Bose–Hubbard model on the kagome lattice at fixed chemical potential: moment bootstrap

Each site of the infinite kagome lattice (corner-sharing triangles) holds any number of bosons, n = b†b. A site has 4 neighbours.
H = −Σ_⟨ij⟩ (b_i†b_j + h.c.) + 6 Σ n_i(n_i − 1) − 5 Σ n_i.
Bound e, the lowest energy per site over all particle numbers.

Bounds and proved ranges are rounded outwards (lower ends down, upper ends up). Gaps come from the rounded bounds.

For a first lower bound, dropping (b_i − b_j)†(b_i − b_j) ≥ 0 from every bond leaves 6n(n − 1) − 9n on each site. For n = 0, 1, 2, … this convex function starts 0, −9, −6, 9, so e ≥ −9.

Trial states give the upper bounds −5.854 from a mean-field product with ⟨n⟩ = 1.09 and |⟨b⟩| = 0.84; −5.937 from a product of clusters of 3 sites.

The bootstrap works with the moments of a large periodic lattice's ground state, which stays a ground state when averaged over the space group, complex conjugation and the global phase. Let 1 be a neighbour of site 0, and average over the choices. Then
e = −5⟨n⟩ + 6⟨b†²b²⟩ − 4⟨b₀†b₁⟩.
Minimizing this under constraints that the ground state obeys gives a lower bound. For any operators O, the matrix ⟨O†O′⟩ is positive (positivity), and ⟨[H, O]⟩ = 0 (stationarity). As no O can lower the energy, the matrix G(O, O′) = ½⟨O†[H, O′] + O′†[H, O]⟩ is positive too (stability). For example,
G(b, b) = 5⟨n⟩ − 12⟨b†²b²⟩ + 4⟨b₀†b₁⟩
G(b†, b†) = −5 + 19⟨n⟩ + 12⟨b†²b²⟩ − 4⟨b₀†b₁⟩
G(n, n) = 4⟨b₀†b₁⟩
G(b², b²) = −2⟨b†²b²⟩ − 24⟨b†³b³⟩ + 8⟨b₀†²b₀b₁⟩
G(b†b², b†b²) = −7⟨b†²b²⟩ − 31⟨b†³b³⟩ − 12⟨b†⁴b⁴⟩ + 8⟨b₀†²b₀b₁⟩ + 4⟨b₀†³b₀²b₁⟩
G(b†², b†²) = 4 + 152⟨n⟩ + 146⟨b†²b²⟩ + 24⟨b†³b³⟩ − 16⟨b₀†b₁⟩ − 8⟨b₀†²b₀b₁⟩
G(b, b†b²) = −7⟨b†²b²⟩ − 12⟨b†³b³⟩ + 4⟨b₀†²b₀b₁⟩

The first rung is positivity for the operators 1, b₀², b₀³, and b, b† and n on site 0 and its 4 neighbours. Later rungs add stationarity and stability, which grow with the moments in use, and these groups of operators with their adjoints (not counting any that the first rung has):
hops (8 operators): b_i†b_j, n_j on bonds at site 0
far (44 operators): b within three steps
two-step (28 operators): b_i†b_k for two-step paths that contain site 0, other than the hops
cubics (42 operators): b_i, n_i b_i, n_i b_j, b_i†b_j² on the hops' bonds
pairs (17 operators): b_i², b_i b_j there
quartics (25 operators): b_i†²b_i², b_i†²b_i b_j, n_i n_j there
integers: ⟨O†(n₀ − m)(n₀ − m − 1)O′⟩ is positive, for m = 0…3 and O of degree 2 or less
Each dual certificate is checked in interval arithmetic. Its residual is controlled by a priori bounds ⟨b†ᵏbᵏ⟩ ≤ 1.8, 1.4, 0.67, 0.50, … for k = 1, 2, …, which follow from G(bᵏ, bᵏ) ≥ 0.

Each row keeps the earlier constraints. Where there was a choice, the first column shows the gap that each candidate would leave, and the best was taken. Gaps to −5.937 are relative to the size of the best trial state's hopping energy, which is 2.83.
gap if added | added | moments | largest matrix | e ≥ | gap | seconds (other candidates excluded)
– | first rung | 9 | 6 | −9.376 | 122% | 0.02
– | stationarity and stability | 15 | 6 | −9.376 | 122% | 0.03
hops 27%, far 122%, two-step 46%, cubics 29%, pairs 122%, quartics 87%, integers 108% | hops | 58 | 14 | −6.699 | 27% | 0.05
far 27%, two-step 23%, cubics 20%, pairs 22%, quartics 16%, integers 27% | quartics | 154 | 39 | −6.403 | 16% | 0.1
far 16%, two-step 13%, cubics 15%, pairs 16%, integers 16% | two-step | 368 | 67 | −6.305 | 13% | 0.4
far 13%, cubics 12%, pairs 13%, integers 13% | cubics | 509 | 67 | −6.269 | 12% | 0.9
far 9.6%, pairs 12%, integers 12% | far | 848 | 67 | −6.209 | 9.6% | 3
pairs 9.6%, integers 9.6% | integers | 861 | 67 | −6.208 | 9.6% | 4
– | pairs | 861 | 67 | −6.208 | 9.6% | 3
The last rung has 104 stationarity equations. Its gap is 20%* without quartics, 19% without stability, 13% without hops, 12% without cubics, 12% without far, 11% without two-step, 9.7% without stationarity and still 9.6% without integers or without pairs. An asterisk means that the solver stalled short of the optimum, and the entry is the best that was certified with those constraints or some of them.

Some optimal moments of the first and last rungs follow. They are uncertified, and quantities at an optimum use their unrounded values. Extremizing a moment on the last rung, with the energy held below the best trial state's, proves a range for it. A dash marks a first-rung moment that isn't in e.
moment | first rung | last rung | proved range
⟨n⟩ | 1.25 | 1.10 | 0.96 to 1.19
⟨b†²b²⟩ | 0.31 | 0.37 | 0.14 to 0.52
⟨b₀†b₁⟩ | 1.25 | 0.73 | 0.45 to 0.86
⟨n₀n₁⟩ | – | 1.15 | 0.89 to 1.36
⟨b†³b³⟩ | – | 0.031 | 0.003 to 0.055
At the last optimum, G(b, b†b²)² ≤ G(b, b) G(b†b², b†b²) reads 0.839² ≤ 4.01 × 0.927. The bounds leave open whether the density is exactly 1. Maximizing e under the same constraints, with no trial state, gives e ≤ −4.548. In all, −6.208 ≤ e ≤ −5.937. Fitted to the last rung's moments, the operator A ≈ b₀ + 2.13n₀b₀ − 0.47 Σ_j b_j + 0.056n₀ Σ_j b_j − 0.29 Σ_j n_j b_j has ⟨A†A⟩ = 0.0057 before rounding, against 1.1 for its first term alone, so its square is a nearly tight constraint.

With stationarity, stability, hops, quartics and two-step added, at other chemical potentials:
coefficient of Σ n | e ≥ | trial state's e | ⟨n⟩
1 | −1.07 | −0.87 | 0.35 to 0.75
−2 | −3.41 | −3.00 | 0.63 to 1.04
−8 | −9.94 | −9.55 | 1.09 to 1.54
−11 | −14.45 | −13.96 | 1.36 to 1.80